Slowest relaxation of a stirred mixture of 3 species

N particles react by
2A ⇌ A + B, k = 2 forward, 1 back
2A ⇌ B + C, k = 2 forward, 1 back
A + B ⇌ A + C, k = 1 forward, 2 back
A + C ⇌ 2B, k = 4 forward, 1 back
A + C ⇌ 2C, k = 1 forward, 1 back
B + C ⇌ 2C, k = 1 forward, 2 back
at rates k·nn′/N, or k·n(n − 1)/N for like reactants. Bound the master equation's least nonzero decay rate Δ, over all compositions, as N → ∞.

All bounds are rounded outwards (lower ones down, upper ones up). The percentage width comes from the printed bounds.

Write dp/dt = −Hp/N. Detailed balance holds at A:B:C = 1:2:1, so H is similar to a sum of positive terms hᵢⱼ, one for each pair of particles. Two particles: H = [[8,−1,0,0,−1,0], [−4,2,−2,0,0,0], [0,−1,7,−2,0,−2], [0,0,−4,2,0,0], [−4,0,0,0,2,−4], [0,0,−1,0,−1,6]] on AA,AB,AC,BB,BC,CC. So a pair term has norm at most 9.275.

Upper bounds. The fractions obey a′ = −6a² + ab − 5ac + b² + 2bc + c², b′ = 4a² − 2ab + 10ac − 2b² − 2bc + 2c², c′ = 2a² + ab − 5ac + b² − 3c². Near an equilibrium, linear observables are eigenfunctions up to an error of order 1/√N, so each nonzero eigenvalue x of the linearized dynamics is at least Δ. Its matrix is minus the Jacobian. For example, by composition A:B:C,
1:2:1 has [[15,−7,−1], [−14,12,−10], [−1,−5,11]]/4, x(2x² − 19x + 41) = 0, so Δ ≤ (19 − √33)/4 ≤ 3.3139.

Lower bounds. H² sums products of pair terms that coincide (≥ 0), share one particle (T) or are disjoint (R ≥ 0). If T + tR ≥ κH for n particles and some fixed t, averaging over the n-subsets of N particles gives T + tR(n − 3)/(N − 3) ≥ κH(N − 2)/(n − 2). For large N the left side is at most H², so Δ ≥ κ/(n − 2). For n = 3, κ is the least generalized eigenvalue away from the zero mode. On the class of connected states on which H acts:
AAA,AAB,AAC,ABB,ABC,ACC,BBB,BBC,BCC,CCC: H = [[24,−2,0,0,−1,0,0,0,0,0], [−12,12,−4,−2,0,0,0,−2,0,0], [0,−2,22,−2,−1,−2,0,0,−2,0], [0,−4,−8,6,−2,0,0,0,0,0], [−12,0,−4,−2,11,−8,−6,0,−2,0], [0,0,−2,0,−2,20,0,−2,0,−6], [0,0,0,0,−4,0,6,0,0,0], [0,−4,0,0,0,−8,0,6,−4,0], [0,0,−4,0,−1,0,0,−2,10,−12], [0,0,0,0,0,−2,0,0,−2,18]], T = [[396,−52,8,6,−25,4,6,4,2,0], [−312,100,−84,−12,14,20,0,−16,12,0], [24,−42,330,−32,−15,−54,6,12,−42,24], [72,−24,−128,32,−8,24,0,0,16,0], [−300,28,−60,−8,100,−172,−48,12,−16,60], [12,10,−54,6,−43,284,12,−34,24,−150], [48,0,16,0,−32,32,24,0,0,0], [48,−32,48,0,12,−136,0,32,−32,72], [12,12,−84,8,−8,48,0,−16,76,−240], [0,0,8,0,5,−50,0,6,−40,234]], κ = 1.080
So Δ ≥ 1.08.

Lower bounds on Δ as n grows. Knabe's version uses only the n-particle gap ε and the pair term's norm, and the other columns are κ/(n − 2):
n | largest matrix | gap ε of H ≥ | Knabe (ε − 9.275)/(n − 2) | t = 0 | t = 1 | t = 100 | seconds
3 | 10 | 3.376 | none | 1.08 | 1.08 | 1.08 | 0.02
4 | 15 | 7.287 | none | 1.46 | 1.86 | 3.254 | 0.03
5 | 21 | 11.4 | 17/24 | 1.72 | 2.27 | 3.288 | 0.03
7 | 36 | 18.47 | 1.839 | 2.04 | 2.68 | 3.302 | 0.03
10 | 66 | 28.56 | 2.41 | 2.32 | 2.91 | 3.3073 | 0.05
15 | 136 | 45.21 | 2.76 | 2.57 | 3.07 | 3.3100 | 0.1
25 | 351 | 78.39 | 3.005 | 2.80 | 3.17 | 3.3117 | 0.6

So 3.3117 ≤ Δ ≤ 3.3139, a width of 0.066% of the upper bound. A worst state (uncertified) at n = 25, t = 100 has mean composition 25:48:27%, against 25:50:25% for the best equilibrium above.